The ground-state spin of Fe₈ as a triple cubane

All 8 sites are Fe³⁺ (s = 5/2). H = Σ J Sᵢ·Sⱼ over 16 bonds (model values, cm⁻¹):
J = 40 on 1–2, 3–4, 3–5, 3–6, 4–5, 4–6, 5–6, 7–8
J = 10 on 1–3, 1–4, 2–3, 2–4, 5–7, 5–8, 6–7, 6–8
Without diagonalizing, which total spin from 0 to 20 has the least energy E(S)? M is the total Sᶻ.

Bounds are rounded outwards (lower ones down, upper ones up). Differences and the percentage come from the printed bounds.

Lieb–Mattis fails on the loop 1–2–3–1, with its 3 antiferromagnetic bonds. A best collinear state turns 2, 3, 4, 7 down and frustrates 2–3, 2–4, 3–4, 5–6, 5–8, 6–8, for an energy −2500 + 2×750 = −1000 and |M| = 0.

S(A) sums the spins on the sites A, and a ⊗ b → c gives the sizes of two spins and of their sum. In a coupled state Sᵢ acts as gᵢS(A) (projection theorem), with g = 1 at first. Joining A to B adds the energy K times the product S(A)·S(B), where K = Σ J gᵢgⱼ over the bonds between them:
  S₁ with S₂, 5/2 ⊗ 5/2 → 1: product (2 − 8.75 − 8.75)/2 = −7.75, K = 40, energy −310; g scales by 1/2 and 1/2.
  S₇ with S₈, 5/2 ⊗ 5/2 → 1: product (2 − 8.75 − 8.75)/2 = −7.75, K = 40, energy −310; g scales by 1/2 and 1/2.
  S(1,2) with S₆, 1 ⊗ 5/2 → 7/2: product (15.75 − 2 − 8.75)/2 = 2.5, K = 0, energy 0; g scales by (2 + 2.5)/15.75 = 2/7 and 5/7.
  S(1,2,6) with S₅, 7/2 ⊗ 5/2 → 6: product (42 − 15.75 − 8.75)/2 = 8.75, K = 40×(5/7) = 200/7, energy 250; g scales by (15.75 + 8.75)/42 = 7/12 and 5/12.
  S(1,2,5,6) with S(7,8), 6 ⊗ 1 → 5: product (30 − 42 − 2)/2 = −7, K = 4×10×(5/12)×(1/2) = 25/3, energy −175/3; g scales by (42 − 7)/30 = 7/6 and −1/6.
  S(1,2,5,6,7,8) with S₃, 5 ⊗ 5/2 → 5/2: product (8.75 − 30 − 8.75)/2 = −15, K = 2×10×(7/72) + 2×40×(35/72) = 245/6, energy −612.5; g scales by (30 − 15)/8.75 = 12/7 and −5/7.
  S(1,2,3,5,6,7,8) with S₄, 5/2 ⊗ 5/2 → 0: product (0 − 8.75 − 8.75)/2 = −8.75, K = 2×10×(1/6) + 40×(−5/7) + 2×40×(5/6) = 290/7, energy −362.5.
So min E ≤ −2×310 + 250 − 175/3 − 612.5 − 362.5 = −4210/3, with S = 0. A matrix-product state certifies E(0) ≤ −1405.6. Any sector with a lower bound above that is out.

Split H − 90M into solvable pieces, whose minima add up to a lower bound. M′ is a piece's own M:
  20 S₁·S₂ − 40M′ is least at 5/2 ⊗ 5/2 → 1: 20×(−7.75) − 40×1 = −195; likewise S₇·S₈
  5 S(1,2,3)² − 25M′ is least at spin 3/2: 5×3.75 − 25×(3/2) = −18.75; likewise S(1,2,4)², S(5,7,8)² and S(6,7,8)²
  20 S(3,4,5,6)² − 65M′ is least at spin 1: 20×2 − 65×1 = −25
Bonds in several pieces get their full J: 20 + 2×10 = 40 on 1–2 (and bonds equivalent by symmetry). The pieces' fields total 40 + 2×25 = 90 on 1, 2, 7, 8; 65 + 25 = 90 on 3, 4, 5, 6. Subtract the squares' s(s+1) terms, 1225. The sum is −2×195 − 4×18.75 − 25 − 1225 = −1715, so at M = S, E(S) ≥ −1715 + 90S. That reaches −1405.6 at S ≈ 3.44, and excludes S ≥ 4.

A moment bound minimizes ⟨H⟩ requiring only ⟨O†O⟩ ≥ 0 for spin polynomials O of a given degree (at degree 3, scalars and vectors on connected sites), and that S² acts as S(S+1) in the moments used. Optimality adds two facts about a sector's lowest state: ⟨[H, Sᵢ·Sⱼ×Sₖ]⟩ = 0, and ⟨[O, [H, O]]⟩ ≥ 0 for O = Σ c Sᵢ·Sⱼ. Certified bounds on E(S) (costs are for S = 0), with a dash where one wasn't run:
S | multiplets | degree 1 (6 moments, <0.1 s) ≥ | degree 2 (53, <0.1 s) ≥ | + optimality (53, <0.1 s) ≥ | + degree 3 (216, 0.7 s) ≥ | trial ≤
0 | 2666 | −1487.6 | −1412.6 | −1412.5 | −1411.8 | −1405.6
1 | 7700 | −1471.9 | −1396.4 | −1396.4 | −1394.6 | −1392.8
2 | 11,900 | −1440.7 | −1364.0 | – | – | –
3 | 14,875 | −1393.9 | – | – | – | –
The spins not listed are already excluded.

Degree 1 removes S = 3; degree 2 removes S = 1 and 2. E(0) is enclosed to 6.2 cm⁻¹ (0.44% of 1405.6). So the ground state has S = 0, as the collinear state suggests. The lowest level of another spin lies between −1394.6 + 1405.6 = 11 and −1392.8 + 1411.8 = 19 cm⁻¹ higher.

Uncertified, symmetrized ⟨Sᵢ·Sⱼ⟩ at S = 0 in the last relaxation (trial state in brackets), for one bond of each symmetry class: −8.28 (−7.75) on 1–2, −0.83 (−1.38) on 1–3, 6.19 (6.25) on 3–4, −7.37 (−7.34) on 3–5.